Model of an ion on its carrier and first blue sideband: fourth level of a sector

A doublet (σz = ±1, σ₊ = σ₋† = |↑⟩⟨↓|) couples to an untruncated oscillator a. In units of a's quantum,
H = a†a + 0.25σz + 1.5(σ₊ + σ₋) + 0.4(a†σ₊ + aσ₋).
Enclose the fourth-lowest eigenvalue E among the states that H connects to |0,↑⟩ (no quanta).

Bounds are rounded outwards (lower ones down, upper ones up). Gaps come from the printed numbers.

aσ₋ annihilates |0,↑⟩, and σ₋ and a†σ₊ alternately generate |0,↑⟩, |0,↓⟩, |1,↑⟩, |1,↓⟩, |2,↑⟩, …. In this chain d(n) = ⟨n|H|n⟩ and β(n) = ⟨n−1|H|n⟩², counting sites from 0.
|j,↑⟩: d(2j) = j + 0.25, β(2j) = 0.16j.
|j,↓⟩: d(2j+1) = j − 0.25, β(2j+1) = 2.25.
Thus d = 0.25, −0.25, 1.25, 0.75, 2.25, 1.75, 3.25, 2.75, … and β = 0, 2.25, 0.16, 2.25, 0.32, 2.25, 0.48, 2.25, ….

For any weight q > 0, a link can lower the energy by at most qψ(n)² + (β/q)ψ(n−1)², by a completed square. So H ≥ diag R, with R(n) = d(n) − q(n) − β(n+1)/q(n+1) and q(0) = 0. For the tail, q(2j) = 0.32j and q(2j+1) = 1.5 give
R(2j) = j + 0.25 − 0.32j − 1.5 = 0.68j − 1.25,
R(2j+1) = j − 0.25 − 1.5 − 0.5 = j − 2.25.
Beyond site 12, R(n) ≥ R(14) = 3.51 ≥ x = 1.343, so there the pivots of H − x, eliminated inwards by p(n) = d(n) − x − β(n+1)/p(n+1), are at least q(n). From q(13) = 1.5, rounding down:
p(12): 4.907 − 2.25/1.5 → 3.407
p(11): 3.407 − 0.96/3.407 → 3.125
p(10): 3.907 − 2.25/3.125 → 3.187
p(9): 2.407 − 0.8/3.187 → 2.155
p(8): 2.907 − 2.25/2.155 → 1.862
p(7): 1.407 − 0.64/1.862 → 1.063
p(6): 1.907 − 2.25/1.063 → −0.21
p(5): 0.407 + 0.48/0.21 → 2.692
p(4): 0.907 − 2.25/2.692 → 0.071
p(3): −0.593 − 0.32/0.071 → −5.101
p(2): −0.093 + 2.25/5.101 → 0.348
p(1): −1.593 − 0.16/0.348 → −2.053
p(0): −1.093 + 2.25/2.053 → 0.002
With three negative pivots, Sylvester's law of inertia allows at most three levels below x, so E ≥ 1.343.

Cutting the chain after site 12 can only raise each level (Ritz). At x = 1.345, rounding up:
p(12): 4.905 → 4.905
p(11): 3.405 − 0.96/4.905 → 3.21
p(10): 3.905 − 2.25/3.21 → 3.205
p(9): 2.405 − 0.8/3.205 → 2.156
p(8): 2.905 − 2.25/2.156 → 1.862
p(7): 1.405 − 0.64/1.862 → 1.062
p(6): 1.905 − 2.25/1.062 → −0.213
p(5): 0.405 + 0.48/0.213 → 2.659
p(4): 0.905 − 2.25/2.659 → 0.059
p(3): −0.595 − 0.32/0.059 → −6.018
p(2): −0.095 + 2.25/6.018 → 0.279
p(1): −1.595 − 0.16/0.279 → −2.168
p(0): −1.095 + 2.25/2.168 → −0.057
Four are negative, so E < 1.345.

Likewise, with more digits and enough sites to converge, for levels 1 to 5:
level | uncoupled | lower | upper
1 | −0.25 | −1.5728 | −1.5727
2 | 0.25 | −0.5986 | −0.5985
3 | 0.75 | 0.3747 | 0.3748
4 | 1.25 | 1.3434 | 1.3435
5 | 1.75 | 1.5017 | 1.5018
Levels 4 and 5 stay at least 0.158 apart.

Levels 3 to 5 have the mean spacing D ≈ 0.564. Each row is a separate certificate, whose pivots keep more digits than the worked ones.
last site kept | lower (pivots) | upper (chain cut there) | gap/D | time
3 | −0.25 (tail) | 2.58 | 5.0 | 2 ms
5 | 0.75 (tail) | 1.50 | 1.3 | 2 ms
7 | 1.25 | 1.49 | 0.43 | 2 ms
9 | 1.330 | 1.353 | 0.041 | 2 ms
12 | 1.343434 | 1.343501 | 1.2e-4 | 3 ms
15 | 1.3434824726 | 1.3434824803 | 1.4e-8 | 4 ms
(tail): set by the least R further out.

The uncertified eigenvector's largest weights are 48.4% on |3,↓⟩, 24.3% on |3,↑⟩ and 8.9% on |4,↑⟩, with ⟨a†a⟩ ≈ 2.93 and ⟨σz⟩ ≈ −0.122.